Sum-rule bounds on the polarizability of H₂AlF

H₂AlF is planar (yz), with Al–F in that order along the twofold axis z. It has Al–H = 1.58 Å, Al–F = 1.67 Å and ∠HAlF = 117°. Ĥ is the Coulomb Hamiltonian of 8 electrons (16 more are frozen) in 8 orbitals: 2b₂² 2b₁² 7a₁² 3b₂² of Hartree–Fock (RHF) in aug-cc-pVDZ, and the 4 virtual combinations spanning their coupled response to an electric field along z. Its rounded integrals define a finite-basis problem, not the continuum one. Energies are in Eh, with totals counted from E(RHF) = −342.594 Eh. The Fock levels are 2b₂ −0.621 (94% on F), 2b₁ −0.615 (96% on F), 7a₁ −0.531 (53% on H), 3b₂ −0.444 (71% on H), v₁ 0.144, v₂ 0.238, v₃ 0.378 and v₄ 0.662. Percentages are uncertified weights of orbitals on sets of like atoms and, below, of vectors in excitations i → a of the RHF determinant (only the largest are listed).

ψ is the lowest of 492 ¹A₁ states (in C₂v). An excited state n, at ω above it, has strength s = |⟨n|Z|ψ⟩|², where Z sums the electrons' coordinates. Bound α_zz = 2Σs/ω in atomic units, from the sums m_k = Σsωᵏ, which are expectation values in ψ, and a sharp floor under ω. Bounds are rounded outwards. Widths are taken from the printed bounds; other table entries, intermediate steps and diagnostics use unrounded values.

Z takes ψ into 491 excited ¹A₁ states, as 42% 7a₁ → v₁, 34% 3b₂ → v₂ and 12% 2b₁ → v₃. The lowest (67% 7a₁ → v₁) has ω ≥ Δ = 0.446. Both ψ and Δ come from an untimed diagonalization, and are then verified. The sums are m₀ = 5.43887, m₁ = 2.83631, m₂ = 1.62080 and m₃ = 1.05663. Putting every ω at Δ gives Unsöld's α_zz ≤ 2m₀/Δ = 10.878/0.446 ≈ 24.4. The mean is a₁ = m₁/m₀ = 0.52149, so by convexity α_zz ≥ 10.878/0.52149 ≈ 20.8. With the variance b₁² = m₂/m₀ − a₁² ≈ 0.02605, the worst case is a 2×2 matrix with elements a₁, b₁ and a* that has one level at Δ. That needs a* = 0.446 + 0.02605/(0.52149 − 0.446) ≈ 0.7911, so α_zz ≤ 10.878/(0.52149 − 0.02605/0.7911) ≈ 22.3. From m₃ the true element is a₂ ≈ 0.9704, and 10.878/(0.52149 − 0.02605/0.9704) ≈ 21.99 is a lower bound again. In general the sums through m_2k fix k Lanczos steps, and α_zz = 2m₀/(a₁ − b₁²/(a₂ − b₂²/…)). As the derivatives of 1/ω alternate in sign, this is too low when cut off after a_k (Gauss), and too high when closed by the a* that puts a pole at Δ (Radau):
k | a_k | b_k | a* | α_zz ≥ | ≤ | width/middle
1 | 0.5215 | 0.1614 | 0.7911 | 20.8 | 22.3 | 7.0%
2 | 0.9704 | 0.4358 | 1.505 | 21.99 | 22.18 | 0.86%
3 | 1.977 | 0.6389 | 1.312 | 22.123 | 22.152 | 0.13%
4 | 2.373 | 1.150 | 1.692 | 22.1373 | 22.1456 | 0.037%
5 | 2.434 | 1.330 | 2.828 | 22.1421 | 22.1448 | 0.012%

The 5 steps take 2 ms. At k = 2, Gauss puts the rounded strengths 4.927 at 0.469 and 0.512 at 1.022, and Radau 4.331 at 0.446, 1.085 at 0.797 and 0.023 at 1.754. The uncertified spectrum's main lines are 4.20 at 0.447 (67% 7a₁ → v₁), 0.607 at 0.671 (87% 2b₁ → v₃) and 0.222 at 0.880 (72% 3b₂ → v₄). Radau's pole at Δ gives 88% of its bound, and the real level 85% of α_zz. The upper side has 15% of the unrounded slack. The oscillator strengths sum to 2m₁ = 5.67, against 8 active electrons.

For comparison, coupled Hartree–Fock with all electrons and all of aug-cc-pVDZ gives α_zz = 24.5 (uncertified). At a frequency ν < 0.446, 2/ω becomes 1/(ω − ν) + 1/(ω + ν). At k = 5, the ν² coefficient of α_zz lies in [100.94, 101.13], and α_zz(ν) in:
ν | k = 1 | k = 2 | k = 5
0.13 | [22.2, 24.2] | [23.75, 24.05] | [23.9996, 24.0063]
0.27 | [28.4, 34.1] | [32.4, 33.8] | [33.526, 33.594]
0.4 | [50.6, 105.2] | [77.7, 103.0] | [97.3, 101.1]

Changing Al–F from 1.67 Å, with new orbitals:
Al–F | Δ | m₀ | a₁ | b₁ | α_zz at k = 1 | at k = 5
1.50 Å | 0.446 | 5.221 | 0.5383 | 0.183 | [19.3, 21.1] | [20.9161, 20.9181]
2.00 Å | 0.427 | 5.998 | 0.4836 | 0.146 | [24.8, 26.3] | [25.9615, 25.9668]
2.30 Å | 0.325 | 6.020 | 0.4105 | 0.162 | [29.3, 32.7] | [31.717, 31.747]
2.70 Å | 0.210 | 6.319 | 0.3155 | 0.171 | [40.0, 49.5] | [47.950, 48.047]

So α_zz rises at each step from 1.50 Å to 2.70 Å.